Temple's bound by hand for the lowest S level of charges −2, −1, +8 with masses 3, 2, 27

Particles 1, 2 and 3 have charges −2, −1, +8 and masses 3, 2, 27, and move in continuous space. With ħ = 1,
H = p₁²/6 + p₂²/4 + p₃²/54 − 16/r₁ − 8/r₂ + 2/r₁₂,
where r₁ and r₂ are measured from particle 3 and p₃ = −p₁ − p₂.
The S sector has L = 0 and even parity. Its continuum starts at E∞ = −345.6, the 1s energy of the pair (1, 3), whose reduced mass is 2.7. Enclose its lowest level E₁ with a single exponential, relative to the binding energy B = E∞ − E₁.

Bounds are rounded outwards (lower ones down, upper ones up). Gaps and the final percentages come from the printed numbers.

Removing the recoil. Particle 3's kinetic energy and a share of particle 1's attraction form a hydrogenic problem, so p₃²/54 − 1.6/r₁ ≥ −27 × 1.6²/2. That leaves an atom with a fixed centre:
H ≥ H′ = p₁²/6 + p₂²/4 − 14.4/r₁ − 8/r₂ + 2/r₁₂ − 34.56

The next level. Removing the positive term 2/r₁₂ lowers the first levels to −409.6 (1s1s), −361.6 (1s2s) and −352.711… (1s3s). On 1s1s and 1s2s, r₁₂ has the matrix D ≈ [0.10147, −0.033418; −0.033418, 0.37704], and by Cauchy–Schwarz 1/r₁₂ is at least the operator that is D⁻¹ on them and 0 elsewhere (Bazley's projection). Adding 2D⁻¹ to their energies gives [−389.297, 1.799; 1.799, −356.136], with eigenvalues −389.39 and −356.04. 1s3s and the higher states stay put, so, rounding down, E₂ ≥ −356.1. With no level in between, (H − E₁)(H + 356.1) ≥ 0, which is Temple's E₁ ≥ ⟨H⟩ − σ²/(−356.1 − ⟨H⟩) for a state with ⟨H⟩ < −356.1 and variance σ².

An uncorrelated function. Take φ = exp(−43.2r₁ − 12.5r₂), with θᵢ the angle at particle i:
Hφ/φ ≈ −387.5560 − 139/(108r₂) + 2/r₁₂ − 20 cos θ₃.
Here ⟨1/r₂⟩ = 12.5, ⟨1/r₁₂⟩ ≈ 11.3822 and ⟨cos θ₃⟩ = 0, so ⟨H⟩ ≈ −387.5560 − 16.0880 + 22.7644 = −380.8796, which rounds up to −380.879. Also ⟨1/r₁₂²⟩ ≈ 234.671, ⟨1/r₂²⟩ = 312.5, ⟨1/(r₂r₁₂)⟩ ≈ 215.174, ⟨cos² θ₃⟩ = 1/3 and ⟨cos θ₃/r₁₂⟩ ≈ 1.68742. The covariances of 1/r₂, 1/r₁₂ and cos θ₃ are
[156.25, 72.897, 0; 72.897, 105.12, 1.6874; 0, 1.6874, 0.33333].
Weighted by the coefficients in Hφ/φ, the diagonal gives 258.82 + 420.48 + 133.33 and the cross terms −510.28, so σ² ≈ 302.35. Subtracting 302.35/24.779 gives −393.09 ≤ E₁ ≤ −380.879.

A correlated function. Take φ = exp(−43.2r₁ − 13r₂ + 0.3r₁₂):
Hφ/φ ≈ −391.0171 − 55/(54r₂) + 1.75/r₁₂ + 4.32 cos θ₁ + 1.95 cos θ₂ − 20.8 cos θ₃.
Here ⟨1/r₂⟩ ≈ 12.727, ⟨1/r₁₂⟩ ≈ 11.509, ⟨cos θ₁⟩ ≈ 0.27336, ⟨cos θ₂⟩ ≈ 0.90841 and ⟨cos θ₃⟩ ≈ −0.0063084, so ⟨H⟩ ≈ −391.0171 − 12.9627 + 20.1408 + 1.1809 + 1.7714 + 0.1312 = −380.7555, which rounds up to −380.75. The covariances of 1/r₂, 1/r₁₂, cos θ₁, cos θ₂ and cos θ₃ are
[162.8, 74.35, 1.721, −1.304, 0.009053; 74.35, 106.6, −0.2989, −0.9932, 1.721; 1.721, −0.2989, 0.3115, −0.02299, −0.2814; −1.304, −0.9932, −0.02299, 0.04060, −0.03018; 0.009053, 1.721, −0.2814, −0.03018, 0.3330].
Weighted by the coefficients in Hφ/φ, the diagonal gives 168.9 + 326.5 + 5.8 + 0.2 + 144.1 and the cross terms −358.6, so σ² ≈ 287. Subtracting 287/24.65 gives −392.40 ≤ E₁ ≤ −380.75.

For scale, a separate calculation with 91 Hylleraas terms gives −381.1586 ≤ E₁ ≤ −381.1559, whose upper end gives B ≈ 35.6. These are several choices of exp(−αr₁ − βr₂ + γr₁₂), some tuned on a coarse grid:
choice | α, β, γ | E₁ ≤ | σ² | E₁ ≥ | gap/B
hydrogenic | 43.2, 14.8965…, 0 | −378.80 | 536.6 | −402.44 | 0.66
tuned for ⟨H⟩ at γ = 0 | 43.2, 12, 0 | −380.95 | 313.7 | −393.58 | 0.35
tuned for Temple at γ = 0 | 43.2, 12.5, 0 | −380.879 | 302.35 | −393.09 | 0.34
tuned for ⟨H⟩ | 43.2, 12, −0.1 | −380.95 | 322.32 | −393.93 | 0.36
tuned for Temple | 43.2, 13, 0.3 | −380.75 | 287 | −392.40 | 0.33
exact cusps | 43.2, 14.8965…, 2.4 | −379.27 | 1015 | −423.1 | 1.2

One more term, ψ = (1 + t f) exp(−43.2r₁ − 13r₂ + 0.3r₁₂), with t chosen for the lower bound:
f | t | E₁ ≤ | σ² | E₁ ≥ | gap/B
r₁₂² | −2.4 | −380.50 | 242.4 | −390.44 | 0.28
r₁r₂ cos θ₃ | 7.1 | −380.92 | 190.8 | −388.61 | 0.22
r₂² | 17 | −379.32 | 231.9 | −389.31 | 0.28
The table leaves out f = r₁₂, (r₁ − r₂)², r₁r₂, r₁, r₂ and (r₁₂ − r₂), each of which removes under 3% of the lower bound's error. For f = r₁r₂ cos θ₃, in Lehmann's form, E₁ ≥ −356.1 + ‖(H + 356.1)ψ‖²/⟨ψ|H + 356.1|ψ⟩ ≈ −356.1 − (894.8 − 24.52t + 1.710t²)/(24.66 + 0.04889t − 0.003606t²), which at t = 7.1 is at least −388.61.

Measured from −381.1559, that function's upper bound is 0.66% of B higher and its lower bound 21% lower, against 80% without repulsion. Bazley's small matrix itself gives E₁ ≥ −389.4, which is 23% lower.